Three charges in a plane, odd under reflection: from a local energy fitted at a few configurations to a proof

Particles 1, 2 and 3 move in the xy plane with masses 1, 1 and 1 and charges −1, −1 and 2, and their centre of mass is at rest. The distances of 1 and 2 from 3 are a and b, and from each other u. Throughout, ∇² stands for Σ∇ᵢ²/mᵢ and ∇f·∇g for Σ∇ᵢf·∇ᵢg/mᵢ, summed over the moving particles. E is the lowest level with orbital angular momentum 0 whose spatial wave function is odd under y → −y. In units with ħ = 1, in which the Coulomb energy of unit charges at unit distance is 1,
  H = −∇²/2 + V, with V = −2/a − 2/b + 1/u.
A large variational calculation gives E ≈ −0.644934 (computed), and the continuum for this symmetry starts at −4/9 (the symmetry rules out s orbitals). The task is to prove a lower bound without a basis set.

The configurations are |a − b| ≤ u ≤ a + b. The cosines of the triangle's angles at 1, 2 and 3 are c₁ = (a² + u² − b²)/(2au), c₂ = (b² + u² − a²)/(2bu) and c = (a² + b² − u²)/(2ab). The Cartesian coordinates x₁, y₁, x₂, y₂ are measured from 3. The lowest state is unique and has no nodes beyond those that its symmetry forces, so it is χ times a function of a, b and u that is symmetric in a and b, where χ = x₁y₂ − y₁x₂. As ∇²χ = 0, ∇²(χf) = χΔf, where Δf = ∇²f + 2∇χ·∇f/χ. Then
  |∇a|² = 2, |∇b|² = 2, |∇u|² = 2, ∇a·∇b = c, ∇a·∇u = c₁, ∇b·∇u = c₂, Δa = 6/a, Δb = 6/b, Δu = 6/u.

The local energy of φ = χ exp(−S) is
  W = Hφ/φ = V + ΔS/2 − |∇S|²/2.
For any state ψ of this form, integration by parts gives ⟨ψ|H − W|ψ⟩ = ∫|∇ψ − ψ∇φ/φ|²/2 ≥ 0, so E ≥ inf W (Barta's inequality). Here S must be finite inside the region. It may have cusps, but no kink across a surface, which would add a delta function to W. It is easy to choose the coefficients that maximize the lowest W on a sample of configurations, but that proves nothing, since the optimum tends to push W down wherever it is not sampled. So minimize W numerically to find a counterexample, a simple configuration where W is lower, add it to the sample, and optimize again. The coefficients are rounded one at a time, optimizing the rest again. Rounding can lower W a little. The final bound is a round number just below inf W, and its gap to E comes from the printed numbers. Where W can diverge, the constraint is that its leading coefficient is not negative. Limits are for ε → 0⁺.

Take S = α(a + b) + βu + γ(ln(10 + a) + ln(10 + b)) + δ ln(100 + u²), for which
  W = (3α − 2)/a + (3α − 2)/b + (3β + 1)/u + 3γ/(a(10 + a)) − γ/(10 + a)² + 3γ/(b(10 + b)) − γ/(10 + b)² + 8δ/(100 + u²) − 4δu²/(100 + u²)² − (α + γ/(10 + a))² − (α + γ/(10 + b))² − (β + 2δu/(100 + u²))² − c(α + γ/(10 + a))(α + γ/(10 + b)) − c₁(α + γ/(10 + a))(β + 2δu/(100 + u²)) − c₂(α + γ/(10 + b))(β + 2δu/(100 + u²)).
The last two terms of S were picked by scanning about 10 simple ones, with constants sized from the variational wave function. That scan already optimized S over all configurations, and proved E ≥ −0.758 with
  S = −0.24(a + b) − 0.044u + 10(ln(10 + a) + ln(10 + b)) + 3 ln(100 + u²).
Here the coefficients are found again from a sample, and the known optimum's gap to E sets how finely to round, and when to stop.

Begin with a sample of typical configurations, drawn at random from the variational wave function and moved to the nearest points of a coarse grid:
  a = 6, b = 4, u = 6 (71° apart as seen from 3): W ≈ −0.6667 + 1.25α + 0.5β + 0.07581γ + 0.05104δ − (1.528α + 0.3637β + 0.1023γ + 0.03209δ)² − (0.9315β − 0.001065γ + 0.08219δ)² − (0.005664γ)²
  a = 1.8, b = 1.4, u = 2.4 (96° apart as seen from 3): W ≈ −2.123 + 3.81α + 1.25β + 0.3143γ + 0.07358δ − (1.374α + 0.539β + 0.1185γ + 0.02446δ)² − (0.8423β − 0.0001307γ + 0.03823δ)² − (0.002156γ)²
  a = 5, b = 3, u = 6 (94° apart as seen from 3): W ≈ −0.9 + 1.6α + 0.5β + 0.1066γ + 0.05104δ − (1.39α + 0.5114β + 0.09983γ + 0.04513δ)² − (0.8593β − 0.0009283γ + 0.07582δ)² − (0.007314γ)²
  a = 3, b = 2, u = 3 (71° apart as seen from 3): W ≈ −1.333 + 2.5α + β + 0.1891γ + 0.07036δ − (1.528α + 0.3637β + 0.1224γ + 0.02002δ)² − (0.9315β − 0.0007646γ + 0.05128δ)² − (0.004067γ)²
  a = 4.6, b = 0.6, u = 4.4 (67° apart as seen from 3): W ≈ −3.541 + 5.652α + 0.6818β + 0.5028γ + 0.06159δ − (1.546α + 0.2326β + 0.1259γ + 0.01715δ)² − (0.9726β − 0.008403γ + 0.0717δ)² − (0.01407γ)²

Round 1. The best coefficients for the sample are about δ = 13, γ = 5.8, β = −0.93 and α = 0.118, and the lowest W in it is then −0.659.
A counterexample is a = 5 + ε, b = 5, u = ε (particles 1 and 2 together), where
  εW → 3β + 1.
With these coefficients that is −1.8, so W → −∞. Add it to the sample.

Round 2. The best coefficients for the sample are about δ = 5.5, γ = 6.8, β = −0.33 and α = 0.037, and the lowest W in it is then −0.675.
A counterexample is a = 1.3, b = 1, u = 0.3 (in line on the same side of 3), where
  W ≈ −0.2051 + 5.308α + 10β + 0.4609γ + 0.07989δ − (1.732α + 0.1554γ)² − (β − 0.001207γ + 0.005995δ)².
With these coefficients that is −1.084. Add it to the sample.

Round 3. The best coefficients for the sample are about δ = 4.9, γ = 6.6, β = −0.287 and α = 0.058, and the lowest W in it is then −0.677.
A counterexample is a = 2, b = 1, u = 1 (in line on the same side of 3), where
  W ≈ −2 + 4.5α + 3β + 0.3825γ + 0.07882δ − (1.732α + 0.1509γ)² − (β − 0.003788γ + 0.0198δ)².
With these coefficients that is −0.937. Add it to the sample.

Round 4. The best coefficients for the sample are about δ = 3.6, γ = 6.6, β = −0.178 and α = 0.06, and the lowest W in it is then −0.684.
A counterexample is a = 4, b = 1, u = 3 (in line on the same side of 3), where
  W ≈ −2.1667 + 3.75α + β + 0.31293γ + 0.070364δ − (1.7321α + 0.14059γ)² − (β − 0.0097403γ + 0.055046δ)².
With these coefficients that is −0.868. Add it to the sample.

Round 5. The best coefficients for the sample are about δ = 0.86, γ = 11, β = 0.14 and α = −0.36, and the lowest W in it is then −0.732.
A counterexample is a = 1/ε + 1, b = 1, u = 1/ε + 2 (particle 1 far away, in line on opposite sides of 3), where
  W tends to about −2 + 3α + 0.26446γ − (α + β + 0.045455γ)² − (0.07873γ)².
With these coefficients that is −0.999. Add it to the sample.

Round 6. The best coefficients for the sample are about δ = 2.4, γ = 8.9, β = 0.04 and α = −0.17, and the lowest W in it is then −0.738.
A counterexample is a = 7.7, b = 1.3, u = 7.9 (94° apart as seen from 3), where
  W ≈ −1.6716 + 2.6973α + 0.37975β + 0.21521γ + 0.039794δ − (1.3887α + 0.43947β + 0.10068γ + 0.042754δ)² − (0.89826β − 0.0066994γ + 0.087387δ)² − (0.022031γ)².
With these coefficients that is −0.786. Add it to the sample.

Round 7. The best coefficients for the sample are about δ = 1.4, γ = 9.6, β = 0.087 and α = −0.2, and the lowest W in it is then −0.739.
A counterexample is a = 5, b = 1, u = 4 (in line on the same side of 3), where
  W ≈ −2.15 + 3.6α + 0.75β + 0.30002γ + 0.064209δ − (1.7321α + 0.13646γ)² − (β − 0.012121γ + 0.068966δ)².
With these coefficients that is −0.768. Add it to the sample.

Round 8. The best coefficients for the sample are about δ = 3.1, γ = 10.6, β = −0.05 and α = −0.27, and the lowest W in it is then −0.744.
No configuration is much lower now. With S = −0.27(a + b) − 0.05u + 10.6(ln(10 + a) + ln(10 + b)) + 3.1 ln(100 + u²), the inequality W ≥ −0.77, with its denominators cleared, was verified rigorously for all configurations by Bernstein subdivision. That proves E ≥ −0.77, which leaves a gap of 0.13 to the computed E. This bound is worse than the −0.758 that the scan had already proved. Without rounding, the lowest W in the sample could reach −0.741 (computed). So no coefficients can give more than about that, and the rest of the gap needs more terms.